Driven Jaynes–Cummings model with a Stark term and a Kerr term: lowest level of a sector

A doublet (σz = ±1, σ₊ = σ₋† = |↑⟩⟨↓|) couples to an untruncated oscillator a. In units of a's quantum,
H = a†a + 0.25σz + 0.5σz a†a + 0.1a†²a² + 0.8(aσ₊ + a†σ₋) + 0.5(σ₊ + σ₋).
Enclose the lowest energy E among the states that H connects to |0,↓⟩ (no quanta).

Bounds are rounded outwards (lower ones down, upper ones up). Gaps, misses and percentage errors come from the printed numbers.

aσ₊ annihilates |0,↓⟩, and σ₊ and a†σ₋ alternately generate |0,↓⟩, |0,↑⟩, |1,↓⟩, |1,↑⟩, |2,↓⟩, …. In this chain d(n) = ⟨n|H|n⟩ and β(n) = ⟨n−1|H|n⟩², counting sites from 0.
|j,↓⟩: d(2j) = j − 0.25 − 0.5j + 0.1j(j−1) = 0.1j² + 0.4j − 0.25, β(2j) = 0.64j.
|j,↑⟩: d(2j+1) = j + 0.25 + 0.5j + 0.1j(j−1) = 0.1j² + 1.4j + 0.25, β(2j+1) = 0.25.
Thus d = −0.25, 0.25, 0.25, 1.75, 0.95, 3.45, 1.85, 5.35, … and β = 0, 0.25, 0.64, 0.25, 1.28, 0.25, 1.92, 0.25, ….

For any weight q > 0, a link can lower the energy by at most qψ(n)² + (β/q)ψ(n−1)², by a completed square. So H ≥ diag R, with R(n) = d(n) − q(n) − β(n+1)/q(n+1) and q(0) = 0. The weights q(2j) = 0.8j and q(2j+1) = 0.5 give
R(2j) = 0.1j² + 0.4j − 0.25 − 0.8j − 0.5 = 0.1j² − 0.4j − 0.75,
R(2j+1) = 0.1j² + 1.4j + 0.25 − 0.5 − 0.8 = 0.1j² + 1.4j − 1.05.
So R = −0.75, −1.05, −1.05, 0.45, −1.15, … and E ≥ R(4) = −1.15.

Now keep sites 0 to 5 exact. For the tail, q(2j) = 0.625j and q(2j+1) = 0.625 give
R(2j) = 0.1j² + 0.4j − 0.25 − 0.625j − 0.4 = 0.1j² − 0.225j − 0.65,
R(2j+1) = 0.1j² + 1.4j + 0.25 − 0.625 − 1.024 = 0.1j² + 1.4j − 1.399.
Beyond site 5, R(n) ≥ R(6) = −0.425 ≥ x = −0.843, so there the pivots of H − x, eliminated inwards by p(n) = d(n) − x − β(n+1)/p(n+1), are at least q(n). From q(6) = 1.875, rounding down:
p(5): 4.293 − 1.92/1.875 → 3.269
p(4): 1.793 − 0.25/3.269 → 1.716
p(3): 2.593 − 1.28/1.716 → 1.847
p(2): 1.093 − 0.25/1.847 → 0.957
p(1): 1.093 − 0.64/0.957 → 0.424
p(0): 0.593 − 0.25/0.424 → 0.003
All are positive, so E ≥ −0.843. The state ψ = (17, −20, 17, −5, 3) has Σψ² = 1012 and Σdψ² = −72.25 + 100 + 72.25 + 43.75 + 8.55 = 152.3, and the links subtract 2(340√0.25 + 340√0.64 + 85√0.25 + 15√1.28) ≥ 1002.9, so ⟨H⟩ ≤ (152.3 − 1002.9)/1012 ≤ −0.84.

The coupling lowers the level by S = d(0) − E ≈ 0.592. Each row is a separate certificate, whose pivots keep more digits than the worked ones.
last site kept | lower (pivots) | upper (chain cut there) | gap/S | time
1 | −1.08 | −0.55 | 0.90 | 3 ms
2 | −0.94 | −0.80 | 0.24 | 4 ms
3 | −0.849 | −0.830 | 0.032 | 3 ms
5 | −0.84175 | −0.84158 | 2.9e-4 | 3 ms
6 | −0.841706 | −0.841683 | 3.9e-5 | 3 ms
8 | −0.841685560 | −0.841685527 | 5.6e-8 | 3 ms

The bound −1.15 misses by 52% of S, of which 70% is ⟨R⟩ − R(4) and 30% the dropped squares. Uncertified, ⟨a†a⟩ ≈ 0.320 and ⟨σz⟩ ≈ −0.155.

Second-order perturbation theory about site 0 gives −0.25 − 0.25/0.5 ≈ −0.750, which is too high by 15% of S. Fourth order adds (0.25/0.5²)(0.25/0.5 − 0.64/0.5) ≈ −0.780, and the sum, −1.530, is too low by 116% of S.

With the couplings scaled by λ, new round weights, and the miss and S taken from each row's upper bound:
λ | bound from the least R | E | its miss/S
0.25 | −0.3125 | [−0.2842, −0.2841] | 83%
0.5 | −0.5000 | [−0.4064, −0.4063] | 60%
1.5 | −1.940 | [−1.365, −1.364] | 52%
2 | −2.935 | [−1.940, −1.939] | 59%
3 | −5.05 | [−3.24, −3.23] | 61%